Temple and Lehmann bounds for a well behind a barrier in the s wave

In the continuum in three dimensions, H = −∇² + V(r) (ħ = 1, mass ½), with V(r) = 12(r² − 2)e^(−r²/2). Bound the lowest level E with ℓ = 0, using N-term polynomials in r times r e^(−2.5r) or in r² times r e^(−2r²) as reduced radial functions. Errors are relative to the binding energy.

Bounds are rounded outwards (lower ones down, upper ones up). Errors and the gap come from the printed numbers.

Temple's bound, E ≥ ⟨H⟩ − σ²/(ρ − ⟨H⟩) with σ² = ⟨H²⟩ − ⟨H⟩², follows from (H − E)(H − ρ) ≥ 0. It needs a ρ above ⟨H⟩ and no higher than the rest of this sector's spectrum. Bargmann's limit on the number of levels, ∫ r max(−V, 0) dr ≈ 8.829, doesn't exclude a second one, but a validated node count does, so ρ = 0. For reference, node counting gives −10.7989711 < E < −10.7989710. The tables give the N-term Ritz upper bound, that state's variance and Temple bound, and Lehmann's lower bound. Brackets give errors from the middle of the node count's interval.

For u = r e^(−2.5r), Hu/u = 5/r − 6.25 − 24e^(−0.5r²) + 12r²e^(−0.5r²). ⟨1/r⟩ = 5/2 = 2.5, ⟨e^(−0.5r²)⟩ ≈ 0.813170 and ⟨r²e^(−0.5r²)⟩ ≈ 0.294092, so ⟨H⟩ ≈ −9.73698. The square is 25/r² − 62.5/r + 39.0625 − 240e^(−0.5r²)/r + 300e^(−0.5r²) + 120r e^(−0.5r²) − 150r²e^(−0.5r²) + 576e^(−r²) − 576r²e^(−r²) + 144r⁴e^(−r²), so ⟨H²⟩ ≈ 312.5 − 156.3 + 39.1 − 539.4 + 244.0 + 51.5 − 44.1 + 397.8 − 118.1 + 18.9 ≈ 205.9 and σ² ≈ 111.1. Temple subtracts 111.1/9.737 ≈ 11.41.
With u normalized and ru added, the matrices of 1, H and H² are S ≈ [[1, 0.6], [0.6, 0.48]], H ≈ [[−9.73698, −6.0975], [−6.0975, −3.16526]] and G ≈ [[205.932, 32.7404], [32.7404, 50.1889]]. From the unrounded entries, Ritz's equation is λ² + 4.35012λ − 52.9950 ≈ 0. Lehmann's bound, the best Temple bound in the span, is the root below ρ of det(G − ρH − λ(H − ρS)), here λ² − 116.560λ − 1456.68 ≈ 0.
N | Ritz | its σ² | its Temple bound | Lehmann
1 | −9.7 (10%) | 111 | −21.2 (96%) | −21.2 (96%)
2 | −9.7 (10%) | 86.2 | −18.6 (72%) | −11.39 (5.5%)
3 | −10.578 (2.0%) | 6.34 | −11.18 (3.5%) | −11.01 (2.0%)
4 | −10.763 (0.33%) | 9.83 | −11.68 (8.2%) | −11.01 (2.0%)
6 | −10.781 (0.17%) | 3.15 | −11.08 (2.6%) | −10.822 (0.21%)
8 | −10.79811 (0.0080%) | 0.440 | −10.839 (0.37%) | −10.8078 (0.082%)
At N = 8 (1.0 s), the Ritz state's innermost 1% of probability carries 86% of σ², and its outermost 1% carries 2%.

For u = r e^(−2r²), Hu/u = 12 − 16r² − 24e^(−0.5r²) + 12r²e^(−0.5r²). ⟨r²⟩ = 3/8 = 0.375, ⟨e^(−0.5r²)⟩ = 16√2/27 ≈ 0.8380525 and ⟨r²e^(−0.5r²)⟩ = 16√2/81 ≈ 0.2793508, so ⟨H⟩ ≈ −10.76105. The square is 144 − 384r² + 256r⁴ − 576e^(−0.5r²) + 1056r²e^(−0.5r²) − 384r⁴e^(−0.5r²) + 576e^(−r²) − 576r²e^(−r²) + 144r⁴e^(−r²), so ⟨H²⟩ ≈ 144.00000 − 144.00000 + 60.00000 − 482.71823 + 294.99447 − 59.59484 + 412.15205 − 123.64561 + 15.45570 ≈ 116.6435 and σ² ≈ 0.8433. Temple subtracts 0.8433/10.76 ≈ 0.07837.
Adding r²u gives S ≈ [[1, 0.375], [0.375, 0.234375]], H ≈ [[−10.761, −4.09208], [−4.09208, −1.24494]] and G ≈ [[116.644, 44.863], [44.863, 19.3362]]. From the unrounded entries, Ritz's equation is λ² + 7.445357λ − 35.71461 ≈ 0. Lehmann's is λ² + 4.143594λ − 72.50203 ≈ 0.
N | Ritz | its σ² | its Temple bound | Lehmann
1 | −10.761 (0.35%) | 0.843 | −10.840 (0.38%) | −10.840 (0.38%)
2 | −10.7634 (0.33%) | 0.871 | −10.845 (0.43%) | −10.836 (0.34%)
3 | −10.79777 (0.011%) | 0.0302 | −10.8006 (0.015%) | −10.8000 (0.0095%)
4 | −10.79833 (0.0059%) | 0.0228 | −10.8005 (0.014%) | −10.79991 (0.0087%)
6 | −10.7989434 (0.00026%) | 0.00112 | −10.799048 (0.00071%) | −10.799013 (0.00039%)
8 | −10.79896886 (0.000020%) | 0.0000944 | −10.7989777 (0.000062%) | −10.7989740 (0.000027%)
At N = 8 (50 ms), the Ritz state's innermost 1% of probability carries 2% of σ², and its outermost 1% carries 71%.

With ρ = 0, the tables give at best −10.7989740 ≤ E ≤ −10.79896886, a gap of 0.000048%.